Bounds on B₃¹³⁺ (line, R = 0.6 bohr) carried over from other molecules

Two electrons move in the continuum around fixed nuclei: B(1), B(2) and B(3) lie on a line in that order, with spacing R, where R = 0.6. In atomic units Ĥ = h₁ + h₂ + 1/r₁₂, with h = −∇²/2 − 5/r_B(1) − 5/r_B(2) − 5/r_B(3). Energies omit the nuclear repulsion, 2·25/0.6 + 25/1.2 ≈ 104.167. The point group is D∞h, of whose rotations about the z axis only multiples of 45° are used to sort the states. How well do certified results for other charges and sizes bound the energy E of its lowest singlet and triplet, with no new integral?

Bounds are rounded outwards (lower ones down, upper ones up), with L/κ and its weighted sum rounded down. Percentages come from the printed numbers.

Let another molecule have the certified lower bound L, and fit on some of these centres when enlarged κ times. Scaling gives κT − ΣZ/r + 1/r₁₂ ≥ L/κ with its charges Z, where T is the kinetic energy. Averaging over equivalent placings shares those charges out. From a library of solved molecules of comparable charge and size, a linear program picks some, with weights w that use no more repulsion than Ĥ has (Σw ≤ 1), and leave a share t = 1 − Σwκ ≥ 0 of T. If charges totalling z are still missing, they and tT are bounded like a hydrogenic atom, which costs z²/t for singlets and 5z²/(8t) for triplets. Then E is at least Σ wL/κ less that cost. Each row names a molecule, its charges and the centres that it is put on, and κ is the first two centres' distance here over that in the molecule (rounded up if irrational).

singlets of diatomics | L | κ | Z at B(1) | Z at B(2) | L/κ | w
Ne₂¹⁸⁺ (10, 10) on B(1), B(3) | −123.882 | 1.2/0.8 = 1.5 | 10 | 0 | −82.588 | 0.25
C₂¹⁰⁺ (6, 6) on B(1), B(2) | −50.861 | 0.6/0.8 = 0.75 | 3 | 6 | −67.815 | 0.5
O₂¹⁴⁺ (8, 8) on B(1), B(2) | −91.269 | 0.6/0.6 = 1 | 4 | 8 | −91.269 | 0.25
weighted sum |  | 1 | 5 | 5 | −77.3718 | 1

No charge is missing, so E ≥ −77.3718.

singlets of up to three centres | L | κ | Z at B(1) | Z at B(2) | L/κ | w
Li₃⁷⁺ (3, 3, 3) on B(1), B(2), B(3) | −22.936 | 0.6/0.8 = 0.75 | 3 | 3 | −30.582 | 1/9
Be₃¹⁰⁺ (4, 4, 4) on B(1), B(2), B(3) | −34.876 | 0.6/0.8 = 0.75 | 4 | 4 | −46.502 | 1/3
C₃¹⁶⁺ (6, 6, 6) on B(1), B(2), B(3) | −83.017 | 0.6/0.5 = 1.2 | 6 | 6 | −69.181 | 5/9
weighted sum |  | 1 | 5 | 5 | −57.3326 | 1

No charge is missing, so E ≥ −57.3326. From above, the library's best singlet trial function for this shape, that of C₃¹⁶⁺ (6, 6, 6) on B(1), B(2), B(3), with κ = 1.2, has T ≤ 33.294, 1/r₁₂ ≤ 2.990 and Σ1/r ≥ 4.916 at B(1)/B(3) and 10.050 at B(2), so E ≤ 33.294/1.2² + (2.990 − 10·4.916 − 5·10.050)/1.2 ≤ −57.229.

triplets of diatomics | L | κ | Z at B(1) | Z at B(2) | L/κ | w
Ne₂¹⁸⁺ (10, 10) on B(1), B(2) | −146.584 | 0.6/0.4 = 1.5 | 5 | 10 | −97.723 | 1/6
C₂¹⁰⁺ (6, 6) on B(1), B(3) | −43.352 | 1.2/1.5 = 0.8 | 6 | 0 | −54.190 | 5/12
O₂¹⁴⁺ (8, 8) on B(1), B(2) | −88.981 | 0.6/0.6 = 1 | 4 | 8 | −88.981 | 5/12
weighted sum |  | 1 | 5 | 5 | −75.9418 | 1

No charge is missing, so E ≥ −75.9418.

triplets of up to three centres | L | κ | Z at B(1) | Z at B(2) | L/κ | w
Li₃⁷⁺ (3, 3, 3) on B(1), B(2), B(3) | −21.216 | 0.6/0.8 = 0.75 | 3 | 3 | −28.288 | 1/9
Be₃¹⁰⁺ (4, 4, 4) on B(1), B(2), B(3) | −32.951 | 0.6/0.8 = 0.75 | 4 | 4 | −43.935 | 1/3
C₃¹⁶⁺ (6, 6, 6) on B(1), B(2), B(3) | −77.445 | 0.6/0.5 = 1.2 | 6 | 6 | −64.538 | 5/9
weighted sum |  | 1 | 5 | 5 | −53.6426 | 1

No charge is missing, so E ≥ −53.6426. From above, the library's best triplet trial function for this shape, that of C₃¹⁶⁺ (6, 6, 6) on B(1), B(2), B(3), with κ = 1.2, has T ≤ 37.713, 1/r₁₂ ≤ 1.660 and Σ1/r ≥ 6.063 at B(1)/B(3) and 7.342 at B(2), so E ≤ 37.713/1.2² + (1.660 − 10·6.063 − 5·7.342)/1.2 ≤ −53.543.

Solving this system directly shows the losses. In brackets is each bound's distance from the direct upper bound, relative to the ionization energy (the ion's ground energy, from a separate trial function, less this level's upper bound: −29.921 + 57.239 = 27.318 for ¹Σg⁺, −29.921 + 53.551 = 23.630 for ³Σu⁺):

spin | direct enclosure | direct, without electron repulsion | carried lower bounds | carried upper bound
singlet | [−57.2398784, −57.2398104] | −59.858 (9.6%) | −77.3718 (74%), −57.3326 (0.34%) | −57.229 (0.040%)
triplet | [−53.5511074, −53.5510563] | −54.966 (6.0%) | −75.9418 (95%), −53.6426 (0.39%) | −53.543 (0.034%)

The carried bounds alone put the triplet at least 3.5864 above the singlet.